Is the CCSD density matrix that of any state? HNCHNC with its H1–N1–C1–N2 dihedral at 30°, (8e, 7o)

The model geometry is planar Cs, with these bond lengths in Å: C1–N1 1.26; C1–N2 1.39; C2–N2 1.18; N1–H1 1.02; C1–H2 1.10. Angles: C1–N2–C2 180°, N2–C1–N1 127°, H2–C1–N1 121°, H1–N1–C1 112°. Dihedral: N2–C1–N1–H1 0°. From there the two halves turn rigidly about C1–N1, until the dihedral H1–N1–C1–N2 is 30°. H is the Coulomb Hamiltonian of 8 electrons in the 7 natural orbitals of a singlet CASSCF/cc-pVDZ solution, with 10 inner orbitals kept full. This finite model is defined by its integrals in double precision, and its lower bounds say nothing about the continuum.

Orbitals (main atomic weights):
1: on C2; C2 2s 66%, C2 2p 29%
2: π(C1–N2, C2–N2); N2 2p 64%, C2 2p 25%
3: π(C2–N2); N2 2p 67%, C2 2p 32%
4: π(C1–N1); N1 2p 53%, C1 2p 36%
5: π*(C1–N1); C1 2p 43%, N1 2p 41%
6: π*(C2–N2); C2 2p 66%, N2 2p 31%
7: π*(C2–N2); C2 2p 55%, N2 2p 32%

The determinant Φ with occupations |2222000⟩ lies at −185.7366 hartree. E is H's lowest singlet eigenvalue, in millihartree (mEh) from there, and −E will be called the correlation energy. Which positivity conditions do the CCSD moments break, and does that take the CCSD energy below E?

Energy bounds are rounded outwards (lower ones down, upper ones up), and the Hartree–Fock, MP2, CCSD and CCSD(T) energies towards E. The bounds' gaps, and the percentages that follow, come from the printed numbers.

⟨H⟩ is linear in the one- and two-electron density matrices (the moments), so its minimum under conditions that every state obeys is a lower bound, here certified in interval arithmetic. The minimizing moments are called the optimum. With annihilators a, occupations n = a†a and their total N, ⟨B†B⟩ ≥ 0 for any linear combination B of monomials aa (D), a†a† (Q) or a†a (G). For aaa (T1) or a†aa (T2), the three-electron terms cancel in ⟨B†B + BB†⟩ ≥ 0. The moments are spin-invariant, and obey the sum rules ⟨X(N − 8)⟩ = ⟨XS_z⟩ = 0 for X = 1 or a†a.

Full CI (490 singlet functions) gives a state Ψ with the leading weights |2222000⟩ 0.900, |2220200⟩ 0.038, |2112011⟩ 0.014, |2202020⟩ 0.013, |2022002⟩ 0.0072, |2121101⟩ 0.0035. Ψ proves E ≤ −110.933 and is numerically exact, so a lower bound's gap to that is its own slack. MP2, CCSD (iterated from the CISD amplitudes) and CCSD(T) are floating-point values for the same H, on the restricted Hartree–Fock solution that Φ relaxes to. Its HOMO–LUMO gap is 0.60 hartree. In mEh from Φ, it lies at −0.619, MP2 at −81.114, CCSD at −108.357 and CCSD(T) at −110.311.

The CCSD moments are symmetrized matrix elements between its left (Λ) and right states. They obey the sum rules and give its energy, but since the two states differ, squares need not be positive. Like the optima, they are uncertified. In this selection, n with no arrow counts both spins, and S is an orbital's spin.
rounded mean of | Ψ | CCSD | DQG+T1+T2 | DQG
n₁ | 1.985 | 1.987 | 1.985 | 1.975
n₂ | 1.955 | 1.958 | 1.953 | 1.948
n₃ | 1.950 | 1.953 | 1.948 | 1.943
n₄ | 1.903 | 1.904 | 1.902 | 1.898
n₅ | 0.098 | 0.096 | 0.098 | 0.113
n₆ | 0.058 | 0.053 | 0.059 | 0.064
n₇ | 0.053 | 0.049 | 0.054 | 0.060
a†₅↑a†₅↓a₄↓a₄↑ | −0.196 | −0.195 | −0.196 | −0.202
a†₆↑a†₆↓a₃↓a₃↑ | −0.116 | −0.115 | −0.118 | −0.125
a†₇↑a†₇↓a₂↓a₂↑ | −0.087 | −0.087 | −0.089 | −0.105
S₃·S₆ | −0.014 | −0.013 | −0.014 | −0.013
S₂·S₇ | −0.010 | −0.009 | −0.009 | −0.008

An eigenvalue is the least value of a condition's mean square over B with coefficients of norm 1. For the CCSD moments:
condition | eigenvalue | its operator B
D | −0.00011 | 0.60 a₇↓a₅↑ − 0.60 a₇↑a₅↓ − 0.34 a₅↓a₅↑ − 0.32 a₆↓a₆↑ − 0.18 a₇↓a₇↑ + …
Q | −0.00015 | 0.77 a†₂↑a†₂↓ − 0.47 a†₃↑a†₃↓ − 0.27 a†₂↑a†₄↓ + 0.27 a†₂↓a†₄↑ − 0.20 a†₄↑a†₄↓ + …
G | −0.00020 | 0.45 a†₂↑a₇↑ − 0.45 a†₂↓a₇↓ + 0.33 a†₂↑a₅↑ − 0.33 a†₂↓a₅↓ − 0.30 a†₄↑a₇↑ + …
T1 | −0.00013 | 0.68 a₆↓a₆↑a₁↑ − 0.57 a₇↓a₇↑a₁↑ − 0.30 a₇↓a₅↑a₁↑ + 0.30 a₇↑a₅↓a₁↑ − 0.15 a₅↓a₅↑a₁↑ + …
T2 | −0.00053 | 0.40 n₅↑a₄↑ + 0.40 n₅↓a₄↑ − 0.28 n₄↓a₄↑ − 0.24 n₇↑a₂↑ − 0.24 a†₄↓a₅↓a₅↑ + …

CCSD violates D, for example on orbitals 2 [π(C1–N2, C2–N2)], 3 [π(C2–N2)], 4 [π(C1–N1)] and 6, 7 [π*(C2–N2)]. Take B₁ = a₃↑a₂↑, B₂ = a₄↑a₃↑ and B₃ = a₇↑a₆↑.
rounded mean of | Ψ | CCSD
B₁†B₁ = n₂↑n₃↑ | 0.95587 | 0.95833
B₂†B₂ = n₃↑n₄↑ | 0.92786 | 0.92916
B₃†B₃ = n₆↑n₇↑ | 0.00414 | 0.00265
B₁†B₂ = −n₃↑a†₂↑a₄↑ | 0.00123 | 0.00163
B₁†B₃ = a†₂↑a†₃↑a₇↑a₆↑ | −0.04965 | −0.04673
B₂†B₃ = a†₃↑a†₄↑a₇↑a₆↑ | −0.02104 | −0.01965
For B = 2B₁ + B₂ + 40B₃, the last column gives ⟨B†B⟩ = 4×0.95833 + 0.92916 + 1600×0.00265 + 4×0.00163 − 160×0.04673 − 80×0.01965 = −0.03980, against 1.75306 in Ψ.

CCSD violates Q, for example on orbitals 2 [π(C1–N2, C2–N2)], 3 [π(C2–N2)] and 6 [π*(C2–N2)]. Take B₁ = a†₆↑a†₆↓, B₂ = a†₃↑a†₃↓ and B₃ = a†₂↑a†₂↓.
rounded mean of | Ψ | CCSD
B₁†B₁ = (1−n₆↑)(1−n₆↓) = 1 − n₆↑ − n₆↓ + n₆↑n₆↓ | 0.96073 | 0.96413
B₂†B₂ = (1−n₃↑)(1−n₃↓) = 1 − n₃↑ − n₃↓ + n₃↑n₃↓ | 0.01475 | 0.01388
B₃†B₃ = (1−n₂↑)(1−n₂↓) = 1 − n₂↑ − n₂↓ + n₂↑n₂↓ | 0.01040 | 0.00944
B₁†B₂ = a₆↓a₆↑a†₃↑a†₃↓ = a†₃↑a†₃↓a₆↓a₆↑ | −0.11613 | −0.11541
B₁†B₃ = a₆↓a₆↑a†₂↑a†₂↓ = a†₂↑a†₂↓a₆↓a₆↑ | −0.01166 | −0.01235
B₂†B₃ = a₃↓a₃↑a†₂↑a†₂↓ = a†₂↑a†₂↓a₃↓a₃↑ | 0.00261 | 0.00279
For B = 2B₁ + 17B₂ − 2B₃, the last column gives ⟨B†B⟩ = 4×0.96413 + 289×0.01388 + 4×0.00944 − 68×0.11541 + 8×0.01235 − 68×0.00279 = −0.03320, against 0.16623 in Ψ.

CCSD violates G, for example on orbitals 2 [π(C1–N2, C2–N2)], 3 [π(C2–N2)] and 6, 7 [π*(C2–N2)]. Take B₁ = a†₆↑a₃↓, B₂ = a†₃↑a₆↓ and B₃ = a†₂↑a₇↓.
rounded mean of | Ψ | CCSD
B₁†B₁ = n₃↓(1−n₆↑) = n₃↓ − n₃↓n₆↑ | 0.96102 | 0.96443
B₂†B₂ = (1−n₃↑)n₆↓ = n₆↓ − n₃↑n₆↓ | 0.01504 | 0.01418
B₃†B₃ = (1−n₂↑)n₇↓ = n₇↓ − n₂↑n₇↓ | 0.01137 | 0.01048
B₁†B₂ = a†₃↓a₆↑a†₃↑a₆↓ = −a†₃↑a†₃↓a₆↓a₆↑ | 0.11613 | 0.11541
B₁†B₃ = a†₃↓a₆↑a†₂↑a₇↓ = −a†₂↑a†₃↓a₇↓a₆↑ | −0.01843 | −0.01910
B₂†B₃ = a†₆↓a₃↑a†₂↑a₇↓ = −a†₂↑a†₆↓a₇↓a₃↑ | −0.00425 | −0.00446
For B = B₁ − 9B₂ − 2B₃, the last column gives ⟨B†B⟩ = 0.96443 + 81×0.01418 + 4×0.01048 − 18×0.11541 + 4×0.01910 − 36×0.00446 = −0.00661, against 0.05512 in Ψ.

CCSD violates T1, for example on orbitals 1 [on C2], 2 [π(C1–N2, C2–N2)], 3 [π(C2–N2)], 4 [π(C1–N1)], 5 [π*(C1–N1)] and 6, 7 [π*(C2–N2)]. Take B₁ = a₃↑a₂↑a₁↑, B₂ = a₄↑a₃↑a₁↑, B₃ = a₇↑a₆↑a₁↑ and B₄ = a₆↑a₅↑a₁↑ (braces are anticommutators).
rounded mean of | Ψ | CCSD
{B₁†, B₁} = n₁↑n₂↑n₃↑ + (1−n₁↑)(1−n₂↑)(1−n₃↑) = 1 − n₁↑ − n₂↑ − n₃↑ + n₁↑n₂↑ + n₁↑n₃↑ + n₂↑n₃↑ | 0.94860 | 0.95179
{B₂†, B₂} = n₁↑n₃↑n₄↑ + (1−n₁↑)(1−n₃↑)(1−n₄↑) | 0.92079 | 0.92262
{B₃†, B₃} = n₁↑n₆↑n₇↑ + (1−n₁↑)(1−n₆↑)(1−n₇↑) | 0.00476 | 0.00346
{B₄†, B₄} = n₁↑n₅↑n₆↑ + (1−n₁↑)(1−n₅↑)(1−n₆↑) | 0.00455 | 0.00307
{B₁†, B₂} = −[n₁↑n₃↑ − (1−n₁↑)(1−n₃↑)]a†₂↑a₄↑ = (1 − n₁↑ − n₃↑)a†₂↑a₄↑ | 0.00122 | 0.00162
{B₁†, B₃} = [n₁↑ + (1−n₁↑)]a†₂↑a†₃↑a₇↑a₆↑ = a†₂↑a†₃↑a₇↑a₆↑ | −0.04965 | −0.04673
{B₁†, B₄} = [n₁↑ + (1−n₁↑)]a†₂↑a†₃↑a₆↑a₅↑ = a†₂↑a†₃↑a₆↑a₅↑ | 0.02121 | 0.01923
{B₂†, B₃} = [n₁↑ + (1−n₁↑)]a†₃↑a†₄↑a₇↑a₆↑ = a†₃↑a†₄↑a₇↑a₆↑ | −0.02104 | −0.01965
{B₂†, B₄} = [n₁↑ + (1−n₁↑)]a†₃↑a†₄↑a₆↑a₅↑ = a†₃↑a†₄↑a₆↑a₅↑ | 0.00135 | 0.00070
{B₃†, B₄} = −[n₁↑n₆↑ − (1−n₁↑)(1−n₆↑)]a†₇↑a₅↑ = (1 − n₁↑ − n₆↑)a†₇↑a₅↑ | 0.00041 | 0.00053
For B = 3B₁ + B₂ + 46B₃ − 25B₄, the last column gives ⟨B†B + BB†⟩ = 9×0.95179 + 0.92262 + 2116×0.00346 + 625×0.00307 + 6×0.00162 − 276×0.04673 − 150×0.01923 − 92×0.01965 − 50×0.00070 − 2300×0.00053 = −0.10522, against 2.55034 in Ψ.

The lower bounds L are:
conditions | L | gap over −E | seconds
DQ | −479.330 | 332% | 0.5
DQG | −118.994 | 7.3% | 0.7
DQG+T1 | −114.062 | 2.8% | 1.3
DQG+T1+T2 | −111.546 | 0.55% | 12
Each comes with an identity ⟨H⟩ − L = a sum of squares, which holds for any moments that obey the sum rules. Split by condition, the certificates found give, in mEh:
certificate | moments | D | Q | G | T1 | T2 | rounding | ⟨H⟩ − L
DQ | Ψ | 70.119 | 298.277 | – | – | – | 0.001 | 368.397
DQ | CCSD | 71.032 | 299.941 | – | – | – | 0.000 | 370.973
DQG | Ψ | 0.399 | 2.405 | 5.256 | – | – | 0.001 | 8.061
DQG | CCSD | 0.389 | 2.607 | 7.640 | – | – | 0.001 | 10.637
DQG+T1 | Ψ | 0.064 | 0.286 | 1.840 | 0.938 | – | 0.001 | 3.129
DQG+T1 | CCSD | 0.093 | 0.393 | 4.344 | 0.875 | – | 0.000 | 5.705
DQG+T1+T2 | Ψ | 0.000 | 0.007 | 0.352 | 0.002 | 0.251 | 0.001 | 0.613
DQG+T1+T2 | CCSD | 0.000 | 0.082 | 1.002 | 0.010 | 2.094 | 0.001 | 3.189

CCSD is at least 2.576 mEh above E (about 2.3% of −E), although no state has its moments. CCSD(T) is at least 0.622 mEh above E (about 0.56% of −E). MP2 is at least 29.819 mEh above E (about 27% of −E).